Ising model on the triangular lattice, with J₁, Y and h

The infinite triangular lattice consists of the integer points (x, y), with metric R² = x² + xy + y². Each site has a spin σ = ±1, and H = Σ J σᵢσⱼ + Σ Y σᵢσⱼσₖσₗ − Σ h σᵢ, counting each pair once, with couplings labelled by symmetry class. Y acts on every image of the rhombus (0,0), (1,0), (0,1), (1,1) (3 per site).

class | R² | example | pairs per site
1 | 1 | (0,0) to (1,0) | 3

Bound the ground-state energy per site, E₀, for (J₁, Y, h) = (3, 1, 2), (3, −1, 3) and (2, 1, 4).

With spatial averages M = ⟨σ⟩, C = ⟨σᵢσⱼ⟩ and U = ⟨σᵢσⱼσₖσₗ⟩, the energy per site is E = 3J₁C₁ + 3YU − hM. An inequality that holds in every state of a small cluster can be averaged over all the cluster's symmetry images. That makes it a linear constraint on these moments in any configuration, periodic or not. Below, a, b, c, … are the values on a cluster's sites, in order, and brackets give the classes of their pairs. Each step adds a constraint that the last optimum violates, and minimizes E again. The steps were picked from a wider search, with the final certificate known.

For (3, 1, 2), E = −2M + 9C₁ + 3U. Term by term, E ≥ −14 at the moments (M, C₁, U) = (1, −1, −1).
On the pair a (0,0), b (1,0) [in class 1], L₁ = ⟨(1−a)(1−b)⟩ = 1 − 2M + C₁ ≥ 0. It was −2 at the last optimum; now linear programming gives E ≥ −12 at (0, −1, −1).
On the equilateral triangle a (0,0), b (1,0), c (0,1) [all pairs in class 1], ⟨(a+b+c)²⟩ = 3 + 6C₁ ≥ 1, as the sum is odd, so L₂ = 1 + 3C₁ ≥ 0. It was −2; now E ≥ −20/3 at (1/3, −1/3, −1).
On the rhombus a (0,0), b (1,0), c (0,1), d (1,1), add these lines, whose means follow the arrows:
  ab + ac + bd + cd → 4C₁
  2abcd → 2U
Over 2⁴ states the least sum is −2, so L₃ = 1 + 2C₁ + U ≥ 0. It was −2/3; now E ≥ −14/3 at (1/3, −1/3, −1/3).
The certificate is E + 14/3 = L₁ + (2/3)L₂ + 3L₃, in which no term is negative. From above, a search of periodic cells suggests σ = −1 only where x − y ≡ 0 mod 3 (3-site √3×√3 cell). Per cell 6 of 9 pairs are antiparallel, which matches the optimum, so E₀ = −14/3.
Relative to the ordering energy (a uniformly random configuration’s energy minus this one’s), 14/3, the gap went 200%, 157%, 43%, 0, and dropping one constraint reopens it to 29% (L₁), 29% (L₂) or 43% (L₃). For general couplings the multipliers are h/2 on L₁, (6J₁ − 12Y − h)/6 on L₂ and 3Y on L₃. Varying h alone, the proof holds for 0 ≤ h ≤ 6. Above 6 the structure is beaten by σ = −1 only at (0,0), with periods (2,0), (0,2) (4-site 2×2 cell), with moments (1/2, 0, −1).

For (3, −1, 3), E = −3M + 9C₁ − 3U. With L₁ to L₃, E ≥ −7 at (1/3, −1/3, 1).
On the sites of L₃, add:
  −2(a + b + c + d) → −8M
  2bc + ab + ac + bd + cd → 6C₁
  −2abcd → −2U
Over 2⁴ states the least sum is −4, so L₄ = 2 − 4M + 3C₁ − U ≥ 0. It was −4/3; now E ≥ −6 at (0, −1/3, 1).
The certificate is E + 6 = (9/4)L₂ + (3/4)L₄ + (9/4)(1 − U). Take σ = −1 only where y ≡ 0 mod 2 (2-site cell). Per cell 4 of 6 pairs are antiparallel, which matches the optimum, so E₀ = −6.
Relative to the ordering energy, 6, the gap went 17%, 0, and dropping one constraint reopens it to 75% (L₂) or 17% (L₄). The simpler choice of σ = +1 everywhere has moments (1, 1, 1), so the certificate's nonzero term is L₂ = 4, and it lies (9/4)·4 = 9 above the lower bound.

For (2, 1, 4), E = −4M + 6C₁ + 3U. With L₁ to L₄, E ≥ −5 at (1/2, 0, −1).
The certificate is E + 5 = 2L₁ + 2L₃ + (1 + U). Take σ = −1 only at (0,0), with periods (2,0), (0,2) (4-site 2×2 cell). Per cell 6 of 12 pairs are antiparallel, which matches the optimum, so E₀ = −5.
Relative to the ordering energy, 5, dropping one constraint reopens the gap to 20% (L₁) or 27% (L₃). As M = 1/2 − (1/2)L₁ + (1/4)L₃ − (1/4)(1 + U), any configuration within ε of E₀ has 1/2 − (1/4)ε ≤ M ≤ 1/2 + (1/8)ε.

The searches whose results were kept took 0.02 s, with candidate clusters and inequalities already listed.